Zero-point energy of ⁹Be³⁵Cl⁺ from local energies

The ¹Σ⁺ state of ⁹Be³⁵Cl⁺, not rotating, is modelled in cm⁻¹ on the whole line by

H = −5.293 d²/dx² + V, V = 46100y² − 1200y³ + 2000y⁴, y = 1 − e⁻ˣ < 1.

Here x = 1.5(r − 1.738) for a bond length r in Å, and the reduced mass 7.1655 u gives the kinetic coefficient K = 5.293. V was fitted to CCSD(T)/def2-TZVPP energies from 1.49 to 2.12 Å (rms error 2 cm⁻¹ about its unrounded minimum) and made to keep a single well outside that range; the rounded numbers define H.

Enclose the lowest eigenvalue E₀, and test the spectroscopic formulas for ⁹Be³⁵Cl⁺ against it. All claims are about this model, not about experiment.

Bounds, including any figure marked "at least", are rounded outwards (lower ones down, upper ones up). Slacks and percentages come from the printed numbers.

Expanding, V = 46100(x² − 1.026x³ + 0.6658x⁴ + …). Perturbation theory then gives levels Y₀₀ + ωₑ(v + ½) − ωₑxₑ(v + ½)², with ωₑ = 2√(5.293·46100) = 987.941901, ωₑxₑ = 5.161946 and Dunham's constant Y₀₀ = 0.102550.

A Morse curve D(y − η)² has levels (2v + 1)√(KD)(1 − η) − K(v + ½)². With D = 45935 and η = 5×10⁻⁵, V minus that curve is about −0.0001148 + 4.593y + 165y² − 1200y³ + 2000y⁴, which is at least −0.03 (lowest at y = −0.012). So

E₀ ≥ √(5.293·45935)·0.99995 − 5.293/4 − 0.03 ≥ 491.7.

For A = d/dx + W(y), H = K A†A + U with U = V − KW² + K(1 − y)dW/dy, so E₀ ≥ min U. A linear W repeats the Morse comparison. A term wy² in W would cancel the −1200y³ at w ≈ −1.21, and keeps U bounded below for |w| < √(2000/5.293) = 19.4. Take

W = −0.513 + 93.353y − 1.21y²,
U ≈ 492.724 + 0.03799y − 21.11y² − 4.236y³ + 1992y⁴.

U has minima 492.667 at y = −0.072 and 492.670 at y = 0.073, so E₀ ≥ 492.66. That removes 89% of the Morse bound's slack. It is still 0.12 under the best upper bound below, 492.782189. In an uncertified grid solution the discarded K⟨A†A⟩ accounts for 7.4×10⁻⁵ cm⁻¹, and the rest is the mean of U above the bound.

From above, take φ = exp(−92.88x − 93.4e⁻ˣ). Integrating by parts, 186.8⟨yⁿ⁺¹⟩ = (1.04 − n)⟨yⁿ⟩ + n⟨yⁿ⁻¹⟩, so ⟨y⟩ = 0.005567, ⟨y²⟩ = 0.00535451123, ⟨y³⟩ = 3.2091×10⁻⁵ and ⟨y⁴⟩ = 8.56565×10⁻⁵. The kinetic energy is 5.293·92.88/2, and

E₀ ≤ ⟨H⟩ ≈ 245.806920 + 246.842968 − 0.038509 + 0.171313, at most 492.78270.

The local energy Hφ/φ ≈ 492.93 + 19.77y − 73.8y² − 1200y³ + 2000y⁴ has variance σ² = 1.6013. Also V ≥ 45900y², which puts E₁ above 1466. Temple's inequality, E₀ ≥ ⟨H⟩ − σ²/(E₁ − ⟨H⟩), then lowers ⟨H⟩ by 1.6013/(1466 − 492.78270) ≈ 0.001645, to E₀ ≥ 492.78104.

Now multiply φ by a polynomial F(y). Any positive ψ gives Barta's bound E₀ ≥ min Hψ/ψ, which is the factorization with W = −ψ′/ψ; a linear program chooses F for it. Temple's bound uses the F of lowest energy (Ritz's). Each slack is the distance below 492.782189, relative to the anharmonic shift |E₀ − ωₑ/2| = 1.19.

degree ≤ | Barta | slack | Temple | slack | Ritz (upper) | time
0 | 458.8 | 2860% | 492.78104 | 0.097% | 492.78270 | 200 ms
2 | 491.0 | 150% | 492.7810 | 0.10% | 492.78269 | 300 ms
4 | 492.705 | 6.5% | 492.782188 | 8.4×10⁻⁵% | 492.782189 | 500 ms
6 | 492.78171 | 0.040% | 492.782188 | 8.4×10⁻⁵% | 492.782189 | 800 ms
8 | 492.782166 | 0.0019% | 492.782188 | 8.4×10⁻⁵% | 492.782189 | 1.2 s

Barta's certificate for degree ≤ 4 is F = 1 − 0.00698y + 0.0182y² + 0.418y³ + 0.145y⁴. Its local energy dips to 8382 at y = −1.870, 492.7057 at y = −0.074 and 492.7070 at y = 0.072, while φ has an rms width of 0.073 in y. Sturm's theorem shows that neither F nor (H − 492.705)(Fφ)/φ has a root with y ≤ 1.

Barta's bound passes Temple's for φ alone at degree 6. For ⁹Be³⁵Cl⁺ the best enclosure is 492.782188 ≤ E₀ ≤ 492.782189 cm⁻¹. Hence ωₑ/2 = 493.97 is too high by at least 1.1, ωₑ/2 − ωₑxₑ/4 = 492.680 is too low by at least 0.10 and ωₑ/2 − ωₑxₑ/4 + Y₀₀ = 492.783014 is too high by at least 0.00082.

Gaps and ratios use the printed bounds unless stated. Intermediate decimals and uncertified values are each rounded from full precision. The final lower bound is the table's at degree 4, and the worked certificates are lower rungs.